From DQG towards DQG+T1+T2, one inequality at a time: H₂BNCO, (4e, 4o)

The model geometry is planar C2v, with these bond lengths in Å: C–O 1.17; C–N 1.20; B–N 1.41; each B–H 1.20. Angles: O–C–N 180°, C–N–B 180°, H1–B–N 119°. H is the Coulomb Hamiltonian of 4 electrons in the 4 natural orbitals of a ¹A₁ CASSCF/cc-pVDZ solution, with 12 inner orbitals (9 a₁, 3 b₂) kept full. This finite model is defined by its integrals in double precision, and its lower bounds say nothing about the continuum.

Orbitals (C2v labels; main atomic weights; outer means beyond the valence shells):
1 (b₁): π(C–N); N 2p 56%, C 2p 32%
2 (b₁): mixed π; O 2p 71%, N 2p 17%
3 (b₁): π*(C–O, C–N); C 2p 57%, O 2p 20%
4 (b₁): partly outer

The determinant Φ with occupations |2200⟩ lies at −193.0699 hartree. E is H's lowest singlet eigenvalue, in millihartree (mEh) from there, and −E will be called the correlation energy. Starting from the DQG lower bound, how much does each short violated inequality of type T1 or T2 buy?

Energy bounds are rounded outwards (lower ones down, upper ones up). The gaps and percentages that follow come from the printed numbers, and are rounded up where marked ≤.

⟨H⟩ is linear in the one- and two-electron density matrices (the moments), so its minimum under conditions that every state obeys is a lower bound, here certified in interval arithmetic. The minimizing moments are called the optimum. With annihilators a, occupations n = a†a and their total N, ⟨B†B⟩ ≥ 0 for any linear combination B of monomials aa (D), a†a† (Q) or a†a (G). For aaa (T1) or a†aa (T2), the three-electron terms cancel in ⟨B†B + BB†⟩ ≥ 0. The moments are spin-invariant, and obey the sum rules ⟨X(N − 4)⟩ = ⟨XS_z⟩ = 0 for X = 1 or a†a.

Full CI (20 ¹A₁ functions) gives a state Ψ with the leading weights |2200⟩ 0.975, |2020⟩ 0.014, |0220⟩ 0.0031, |1111⟩ 0.0028, |0211⟩ 0.0016, |0202⟩ 0.0013 and occupations 1.984, 1.966, 0.039, 0.011. Ψ proves E ≤ −34.1963 and is numerically exact, so a lower bound's gap to that is its own slack. DQG gives E ≥ −34.526, a gap of 0.96% of the correlation energy, and DQG+T1+T2 gives E ≥ −34.1964 (≤ 0.00030%, in 0.06 s). Each step below finds a few monomials that expose a violation in the last optimum, imposes the condition on all their combinations (a small block of its matrix), and minimizes again. Progress is given as a share of the way from DQG to DQG+T1+T2. Moments are uncertified, and those of the DQG optimum include the occupations 1.984, 1.966, 0.039, 0.011.

Step 1. The optimum violates T1 on orbitals 1 [π(C–N)], 2 [mixed π] and 3 [π*(C–O, C–N)]. Take B₁ = a₃↑a₂↑a₁↓ and B₂ = a₃↓a₂↑a₁↑ (braces are anticommutators).
rounded mean of | Ψ | DQG
{B₁†, B₁} = n₁↓n₂↑n₃↑ + (1−n₁↓)(1−n₂↑)(1−n₃↑) = 1 − n₁↓ − n₂↑ − n₃↑ + n₁↓n₂↑ + n₁↓n₃↑ + n₂↑n₃↑ | 0.00163 | 0.00132
{B₂†, B₂} = n₁↑n₂↑n₃↓ + (1−n₁↑)(1−n₂↑)(1−n₃↓) | 0.00004 | −0.00002
{B₁†, B₂} = [n₂↑ + (1−n₂↑)]a†₁↓a†₃↑a₃↓a₁↑ = a†₁↓a†₃↑a₃↓a₁↑ | 0.00017 | 0.00039
The last column's −0.00002 for B₂ is already impossible, and the cross term makes it worse. For B = B₁ − 3B₂, ⟨B†B + BB†⟩ = 0.00132 − 9×0.00002 − 6×0.00039 = −0.00120, against 0.00097 in Ψ. Then E ≥ −34.481, up by 0.045, and 14% of the way.

Step 2. The optimum violates T1 on orbitals 1 [π(C–N)], 2 [mixed π], 3 [π*(C–O, C–N)] and 4 [partly outer]. Take B₁ = a₂↑a₁↓a₁↑, B₂ = a₃↓a₃↑a₂↑ and B₃ = a₄↑a₃↓a₁↑.
rounded mean of | Ψ | after step 1
{B₁†, B₁} = n₁↑n₁↓n₂↑ + (1−n₁↑)(1−n₁↓)(1−n₂↑) = 1 − n₁↑ − n₁↓ − n₂↑ + n₁↑n₁↓ + n₁↑n₂↑ + n₁↓n₂↑ | 0.97519 | 0.97556
{B₂†, B₂} = n₂↑n₃↑n₃↓ + (1−n₂↑)(1−n₃↑)(1−n₃↓) | 0.00412 | 0.00428
{B₃†, B₃} = n₁↑n₃↓n₄↑ + (1−n₁↑)(1−n₃↓)(1−n₄↑) | 0.00249 | 0.00221
{B₁†, B₂} = [n₂↑ + (1−n₂↑)]a†₁↑a†₁↓a₃↓a₃↑ = a†₁↑a†₁↓a₃↓a₃↑ | −0.05547 | −0.05792
{B₁†, B₃} = [n₁↑ + (1−n₁↑)]a†₁↓a†₂↑a₄↑a₃↓ = a†₁↓a†₂↑a₄↑a₃↓ | −0.02436 | −0.02230
{B₂†, B₃} = −[n₃↓ + (1−n₃↓)]a†₂↑a†₃↑a₄↑a₁↑ = −a†₂↑a†₃↑a₄↑a₁↑ | 0.00265 | 0.00266
For B = B₁ + 20B₂ − 15B₃, the last column gives ⟨B†B + BB†⟩ = 0.97556 + 400×0.00428 + 225×0.00221 − 40×0.05792 + 30×0.02230 − 600×0.00266 = −0.05899, against 0.10544 in Ψ. Then E ≥ −34.453, up by 0.028, and 22% of the way.

Step 3. The optimum violates T1 on orbitals 1 [π(C–N)], 2 [mixed π], 3 [π*(C–O, C–N)] and 4 [partly outer]. Take B₁ = a₄↑a₃↓a₃↑, B₂ = a₄↑a₂↓a₂↑, B₃ = a₃↑a₁↓a₁↑ and B₄ = a₃↑a₂↓a₂↑, with {B₂†, B₃} = 0.
rounded mean of | Ψ | after step 2
{B₁†, B₁} = n₃↑n₃↓n₄↑ + (1−n₃↑)(1−n₃↓)(1−n₄↑) = 1 − n₃↑ − n₃↓ − n₄↑ + n₃↑n₃↓ + n₃↑n₄↑ + n₃↓n₄↑ | 0.97519 | 0.97532
{B₂†, B₂} = n₂↑n₂↓n₄↑ + (1−n₂↑)(1−n₂↓)(1−n₄↑) | 0.01615 | 0.01612
{B₃†, B₃} = n₁↑n₁↓n₃↑ + (1−n₁↑)(1−n₁↓)(1−n₃↑) | 0.01615 | 0.01611
{B₄†, B₄} = n₂↑n₂↓n₃↑ + (1−n₂↑)(1−n₂↓)(1−n₃↑) | 0.00497 | 0.00503
{B₁†, B₂} = [n₄↑ + (1−n₄↑)]a†₃↑a†₃↓a₂↓a₂↑ = a†₃↑a†₃↓a₂↓a₂↑ | −0.11542 | −0.11609
{B₁†, B₃} = [n₃↑ + (1−n₃↑)]a†₃↓a†₄↑a₁↓a₁↑ = a†₃↓a†₄↑a₁↓a₁↑ | 0.02777 | 0.02646
{B₁†, B₄} = [n₃↑ + (1−n₃↑)]a†₃↓a†₄↑a₂↓a₂↑ = a†₃↓a†₄↑a₂↓a₂↑ | −0.02239 | −0.02296
{B₂†, B₄} = [n₂↑n₂↓ − (1−n₂↑)(1−n₂↓)]a†₄↑a₃↑ = −(1 − n₂↑ − n₂↓)a†₄↑a₃↑ | 0.00569 | 0.00584
{B₃†, B₄} = [n₃↑ + (1−n₃↑)]a†₁↑a†₁↓a₂↓a₂↑ = a†₁↑a†₁↓a₂↓a₂↑ | 0.00611 | 0.00637
For B = B₁ + 11B₂ + 3B₃ − 12B₄, the last column gives ⟨B†B + BB†⟩ = 0.97532 + 121×0.01612 + 9×0.01611 + 144×0.00503 − 22×0.11609 + 6×0.02646 + 24×0.02296 − 264×0.00584 − 72×0.00637 = −0.04943, against 0.01303 in Ψ. Then E ≥ −34.413, up by 0.040, and 34% of the way.

Step 4. The optimum violates T1 on orbitals 1 [π(C–N)], 2 [mixed π], 3 [π*(C–O, C–N)] and 4 [partly outer]. Take B₁ = a₃↑a₂↓a₂↑, B₂ = a₄↑a₂↓a₁↑ and B₃ = a₄↑a₃↑a₂↓.
rounded mean of | Ψ | after step 3
{B₁†, B₁} = n₂↑n₂↓n₃↑ + (1−n₂↑)(1−n₂↓)(1−n₃↑) = 1 − n₂↑ − n₂↓ − n₃↑ + n₂↑n₂↓ + n₂↑n₃↑ + n₂↓n₃↑ | 0.00497 | 0.00514
{B₂†, B₂} = n₁↑n₂↓n₄↑ + (1−n₁↑)(1−n₂↓)(1−n₄↑) | 0.00163 | 0.00141
{B₃†, B₃} = n₂↓n₃↑n₄↑ + (1−n₂↓)(1−n₃↑)(1−n₄↑) | 0.00004 | 0.00002
{B₁†, B₂} = [n₂↓ + (1−n₂↓)]a†₂↑a†₃↑a₄↑a₁↑ = a†₂↑a†₃↑a₄↑a₁↑ | −0.00265 | −0.00260
{B₁†, B₃} = [n₂↓n₃↑ − (1−n₂↓)(1−n₃↑)]a†₂↑a₄↑ = −(1 − n₂↓ − n₃↑)a†₂↑a₄↑ | −0.00017 | −0.00014
{B₂†, B₃} = −[n₂↓n₄↑ − (1−n₂↓)(1−n₄↑)]a†₁↑a₃↑ = (1 − n₂↓ − n₄↑)a†₁↑a₃↑ | 0.00009 | 0.00018
For B = B₁ + 2B₂ − 3B₃, the last column gives ⟨B†B + BB†⟩ = 0.00514 + 4×0.00141 + 9×0.00002 − 4×0.00260 + 6×0.00014 − 12×0.00018 = −0.00076, against 0.00119 in Ψ. Then E ≥ −34.410, up by 0.003, and 35% of the way.

Step 5. The optimum violates T1 on orbitals 1 [π(C–N)], 2 [mixed π] and 4 [partly outer]. Take B₁ = a₄↑a₂↓a₁↑ and B₂ = a₄↓a₂↑a₁↑.
rounded mean of | Ψ | after step 4
{B₁†, B₁} = n₁↑n₂↓n₄↑ + (1−n₁↑)(1−n₂↓)(1−n₄↑) = 1 − n₁↑ − n₂↓ − n₄↑ + n₁↑n₂↓ + n₁↑n₄↑ + n₂↓n₄↑ | 0.001634 | 0.001425
{B₂†, B₂} = n₁↑n₂↑n₄↓ + (1−n₁↑)(1−n₂↑)(1−n₄↓) | 0.000042 | 0.000032
{B₁†, B₂} = [n₁↑ + (1−n₁↑)]a†₂↓a†₄↑a₄↓a₂↑ = a†₂↓a†₄↑a₄↓a₂↑ | 0.000173 | 0.000295
In the last column the cross term's size exceeds the Cauchy–Schwarz limit √(0.001425×0.000032) = 0.000214. For B = B₁ − 4B₂, ⟨B†B + BB†⟩ = 0.001425 + 16×0.000032 − 8×0.000295 = −0.000423, against 0.000922 in Ψ. Then E ≥ −34.407, up by 0.003, and 36% of the way.

Step 6. The optimum violates T1 on orbitals 1 [π(C–N)], 2 [mixed π], 3 [π*(C–O, C–N)] and 4 [partly outer]. Take B₁ = a₂↑a₁↓a₁↑, B₂ = a₄↓a₄↑a₂↑, B₃ = a₄↓a₄↑a₁↑ and B₄ = a₃↓a₃↑a₂↑, with {B₃†, B₄} = 0.
rounded mean of | Ψ | after step 5
{B₁†, B₁} = n₁↑n₁↓n₂↑ + (1−n₁↑)(1−n₁↓)(1−n₂↑) = 1 − n₁↑ − n₁↓ − n₂↑ + n₁↑n₁↓ + n₁↑n₂↑ + n₁↓n₂↑ | 0.97519 | 0.97513
{B₂†, B₂} = n₂↑n₄↑n₄↓ + (1−n₂↑)(1−n₄↑)(1−n₄↓) | 0.01529 | 0.01526
{B₃†, B₃} = n₁↑n₄↑n₄↓ + (1−n₁↑)(1−n₄↑)(1−n₄↓) | 0.00412 | 0.00419
{B₄†, B₄} = n₂↑n₃↑n₃↓ + (1−n₂↑)(1−n₃↑)(1−n₃↓) | 0.00412 | 0.00418
{B₁†, B₂} = [n₂↑ + (1−n₂↑)]a†₁↑a†₁↓a₄↓a₄↑ = a†₁↑a†₁↓a₄↓a₄↑ | −0.03627 | −0.03646
{B₁†, B₃} = [n₁↑ + (1−n₁↑)]a†₁↓a†₂↑a₄↓a₄↑ = a†₁↓a†₂↑a₄↓a₄↑ | 0.01887 | 0.01970
{B₁†, B₄} = [n₂↑ + (1−n₂↑)]a†₁↑a†₁↓a₃↓a₃↑ = a†₁↑a†₁↓a₃↓a₃↑ | −0.05547 | −0.05674
{B₂†, B₃} = [n₄↑n₄↓ − (1−n₄↑)(1−n₄↓)]a†₂↑a₁↑ = −(1 − n₄↑ − n₄↓)a†₂↑a₁↑ | −0.00253 | −0.00244
{B₂†, B₄} = [n₂↑ + (1−n₂↑)]a†₄↑a†₄↓a₃↓a₃↑ = a†₄↑a†₄↓a₃↓a₃↑ | 0.00442 | 0.00449
For B = B₁ − 3B₂ − 6B₃ + 16B₄, the last column gives ⟨B†B + BB†⟩ = 0.97513 + 9×0.01526 + 36×0.00419 + 256×0.00418 + 6×0.03646 − 12×0.01970 − 32×0.05674 − 36×0.00244 − 96×0.00449 = −0.01881, against 0.01658 in Ψ. Then E ≥ −34.398, up by 0.009, and 39% of the way.

Step 7. The optimum violates T1 on orbitals 1 [π(C–N)], 2 [mixed π], 3 [π*(C–O, C–N)] and 4 [partly outer]. Take B₁ = a₄↓a₄↑a₃↑, B₂ = a₃↑a₂↓a₂↑ and B₃ = a₄↑a₂↓a₁↑.
rounded mean of | Ψ | after step 6
{B₁†, B₁} = n₃↑n₄↑n₄↓ + (1−n₃↑)(1−n₄↑)(1−n₄↓) = 1 − n₃↑ − n₄↑ − n₄↓ + n₃↑n₄↑ + n₃↑n₄↓ + n₄↑n₄↓ | 0.975185 | 0.975177
{B₂†, B₂} = n₂↑n₂↓n₃↑ + (1−n₂↑)(1−n₂↓)(1−n₃↑) | 0.004971 | 0.005128
{B₃†, B₃} = n₁↑n₂↓n₄↑ + (1−n₁↑)(1−n₂↓)(1−n₄↑) | 0.001634 | 0.001442
{B₁†, B₂} = [n₃↑ + (1−n₃↑)]a†₄↑a†₄↓a₂↓a₂↑ = a†₄↑a†₄↓a₂↓a₂↑ | −0.023590 | −0.023266
{B₁†, B₃} = −[n₄↑ + (1−n₄↑)]a†₃↑a†₄↓a₂↓a₁↑ = −a†₃↑a†₄↓a₂↓a₁↑ | 0.024358 | 0.023160
{B₂†, B₃} = [n₂↓ + (1−n₂↓)]a†₂↑a†₃↑a₄↑a₁↑ = a†₂↑a†₃↑a₄↑a₁↑ | −0.002646 | −0.002638
For B = B₁ − 25B₂ − 56B₃, the last column gives ⟨B†B + BB†⟩ = 0.975177 + 625×0.005128 + 3136×0.001442 + 50×0.023266 − 112×0.023160 − 2800×0.002638 = −0.114731, against 0.248888 in Ψ. Then E ≥ −34.387, up by 0.011, and 42% of the way.

Step 8. The optimum violates T1 on orbitals 2 [mixed π], 3 [π*(C–O, C–N)] and 4 [partly outer]. Take B₁ = a₃↓a₃↑a₂↑, B₂ = a₄↓a₃↑a₂↑ and B₃ = a₄↑a₃↑a₂↓.
rounded mean of | Ψ | after step 7
{B₁†, B₁} = n₂↑n₃↑n₃↓ + (1−n₂↑)(1−n₃↑)(1−n₃↓) = 1 − n₂↑ − n₃↑ − n₃↓ + n₂↑n₃↑ + n₂↑n₃↓ + n₃↑n₃↓ | 0.004118 | 0.004258
{B₂†, B₂} = n₂↑n₃↑n₄↓ + (1−n₂↑)(1−n₃↑)(1−n₄↓) | 0.002488 | 0.002321
{B₃†, B₃} = n₂↓n₃↑n₄↑ + (1−n₂↓)(1−n₃↑)(1−n₄↑) | 0.000037 | 0.000034
{B₁†, B₂} = [n₂↑n₃↑ − (1−n₂↑)(1−n₃↑)]a†₃↓a₄↓ = −(1 − n₂↑ − n₃↑)a†₃↓a₄↓ | 0.001423 | 0.001445
{B₁†, B₃} = [n₃↑ + (1−n₃↑)]a†₂↑a†₃↓a₄↑a₂↓ = a†₂↑a†₃↓a₄↑a₂↓ | −0.000100 | −0.000164
{B₂†, B₃} = [n₃↑ + (1−n₃↑)]a†₂↑a†₄↓a₄↑a₂↓ = a†₂↑a†₄↓a₄↑a₂↓ | 0.000173 | 0.000284
For B = B₁ − 2B₂ + 9B₃, the last column gives ⟨B†B + BB†⟩ = 0.004258 + 4×0.002321 + 81×0.000034 − 4×0.001445 − 18×0.000164 − 36×0.000284 = −0.002660, against 0.003347 in Ψ. Then E ≥ −34.383, up by 0.004, and 43% of the way.

Some later steps, taken in the same way:
step | type | the block's lowest eigenvalue | E ≥ | of the way | gap over −E
10 | T1 | −0.000076 | −34.340 | 56% | 0.42%
15 | T1 | −0.000013 | −34.324 | 61% | 0.37%
20 | T1 | −0.000015 | −34.316 | 64% | 0.35%
25 | T1 | −0.000004 | −34.306 | 67% | 0.32%

At step 10, withdrawing the block of step 1, 2, 3, 4, 5, 6, 7 or 8 would cost 0.025, under 0.001, 0.040, under 0.001, under 0.001, 0.013, under 0.001 or 0.011 mEh. After step 25 the search finds nothing more to add. After step 25, the whole matrices still have an eigenvalue of −0.00017 in T1 and −0.00022 in T2.